Freezing one spin at a time: a lower bound for an acyclic C₁₃H₁₅ cation in the Hubbard model

The neutral parent is C₁₃H₁₅, with the SMILES [CH2]C=CC(C=CC(=C)C=C)=CC=C. Its 13 carbons, numbered in that order, have one π orbital each, and the 12 bonds are 1–2–…–8, 9–10, 11–12–13, 4–11 and 7–9. The Hamiltonian is H = −t Σ hᵢⱼ + U Σ nᵢ↑nᵢ↓, where hᵢⱼ = Σσ (c†ᵢσ cⱼσ + h.c.) hops along a bond. Here t = 1 and U = 6, so energies are in units of t.

We bound E₀, the lowest energy of this finite lattice model with 12 π electrons, from below using only 13×13 matrices.

Bounds are rounded outwards (lower ones down, upper ones up), unless marked “about”. Gaps and percentages come from the printed numbers.

The Hückel levels are ±2.1192, ±1.8478, ±1.4142, ±1.1590, ±0.7654, ±0.4071 and 0, so 12 free electrons close a shell below a gap of 0.4071. Minimizing the one-body part and the interaction separately gives about −15.43. From above, the best determinant found, which breaks spin symmetry with |n↑ − n↓| up to 0.95, gives −4.832 and a matrix-product state of bond dimension 200 gives E₀ ≤ −6.564, a correlation energy of 1.732.

Every multiplet has a state with six electrons of each spin. Write H = H↑ + H↓, where H↑ has the up spins' one-body terms and half of the interaction. The down electrons don't move in H↑ (a Falicov–Kimball model), so its minimum is found by freezing them on six atoms, raising those by 3, and filling the lowest six levels. H↓ has the same minimum. There are 1,716 patterns, in 946 symmetry classes, and all were bounded in interval arithmetic in 0.1 s. These are the lowest eight and the highest two. A bond is cut if just one of its ends holds a frozen electron.

frozen on | equivalent patterns | bonds cut | moving electrons there | energy ≥
{1, 3, 5, 10, 11, 13} | 1 | 9 | 0.54 | −4.0571
{1, 3, 8, 9, 11, 13} | 1 | 9 | 0.55 | −3.9431
{1, 3, 7, 10, 11, 13} | 1 | 10 | 0.58 | −3.9180
{1, 3, 5, 8, 11, 13} | 1 | 9 | 0.54 | −3.9067
{1, 3, 5, 9, 11, 13} | 1 | 10 | 0.58 | −3.9022
{1, 3, 6, 8, 9, 13} | 2 | 9 | 0.54 | −3.8921
{1, 3, 5, 7, 10, 13} | 2 | 10 | 0.57 | −3.8896
{1, 3, 5, 10, 11, 12} | 2 | 8 | 0.53 | −3.8627
{1, 2, 3, 4, 5, 6} | 2 | 2 | 0.65 | −2.3895
{3, 4, 5, 6, 7, 11} | 1 | 4 | 0.58 | −2.2877

With {1, 3, 5, 10, 11, 13} frozen, the filled levels are −1.813, −1.021, −0.562, −0.401, −0.201 and −0.060, and the next is 1.559. Before rounding, the filled levels add up to the table's first energy, so E₀ ≥ 2×(−4.0571) = −8.1142. That closes 83% of the distance from −15.43 to the upper bound and leaves 90% of the correlation energy.

Nothing yet makes the frozen and the moving electrons share one density, as the two spins do at Sᶻ = 0 in any multiplet. Adding Σ wᵢ(nᵢ↑ − nᵢ↓) to H↑ and subtracting it from H↓ leaves H unchanged, and keeps the halves mirror images. A moving electron now pays wᵢ and a frozen one −wᵢ. The table gives mean densities per spin and atom for the pattern above, each rounded on its own, and tuned values of w, with w₁ = 0.

equivalent atoms | frozen | moving | trial state | w
1, 13 | 1 | 0.07 | 0.47 | 0
2, 12 | 0 | 0.87 | 0.46 | 0.11
3, 11 | 1 | 0.11 | 0.42 | 0.07
4 | 0 | 0.84 | 0.40 | 0.15
5 | 1 | 0.11 | 0.46 | 0.08
6 | 0 | 0.80 | 0.47 | 0.08
7 | 0 | 0.48 | 0.49 | 0.17
8 | 0 | 0.79 | 0.49 | −0.01
9 | 0 | 0.80 | 0.50 | 0.09
10 | 1 | 0.07 | 0.50 | 0

lowest patterns now | bonds cut | filled levels' sum ≥ | Σw over the pattern | energy ≥
{1, 3, 4, 6, 8, 12} | 9 | −3.3439 | 0.4 | −3.7439
{1, 3, 4, 6, 8, 9} | 9 | −3.3634 | 0.38 | −3.7434
{1, 2, 4, 6, 8, 9} | 9 | −3.3218 | 0.42 | −3.7418
{1, 2, 6, 8, 9, 12} | 8 | −3.3593 | 0.38 | −3.7393
{2, 4, 5, 7, 8, 10} | 8 | −3.2390 | 0.5 | −3.7390
{2, 6, 8, 9, 10, 12} | 8 | −3.3580 | 0.38 | −3.7380

So E₀ ≥ 2×(−3.7439) = −7.4878, and the gap shrinks by 40%, to 53% of the correlation energy. For other U and electron numbers N the same steps give:

U | N | a lowest pattern at w = 0 | bonds cut | E₀ ≥ | with tuned w | E₀ ≤ (determinant)
−4 | 12 | {2, 4, 6, 8, 9, 12} | 12 | −32.093 | −31.794 | −29.600
0.5 | 12 | {1, 3, 5, 10, 11, 13} | 9 | −14.260 | −14.126 | −14.021
2 | 12 | {1, 3, 5, 10, 11, 13} | 9 | −11.633 | −11.224 | −9.914
4 | 12 | {1, 3, 5, 10, 11, 13} | 9 | −9.460 | −8.884 | −6.447
8 | 12 | {1, 3, 5, 10, 11, 13} | 9 | −7.225 | −6.620 | −3.979
16 | 12 | {1, 3, 5, 10, 11, 13} | 9 | −5.536 | −5.092 | −2.845
6 | 10 | {1, 5, 8, 10, 13} | 6 | −10.402 | −9.493 | −6.484
6 | 14 | {2, 4, 6, 7, 8, 9, 12} | 9 | −2.115 | −1.488 | 1.168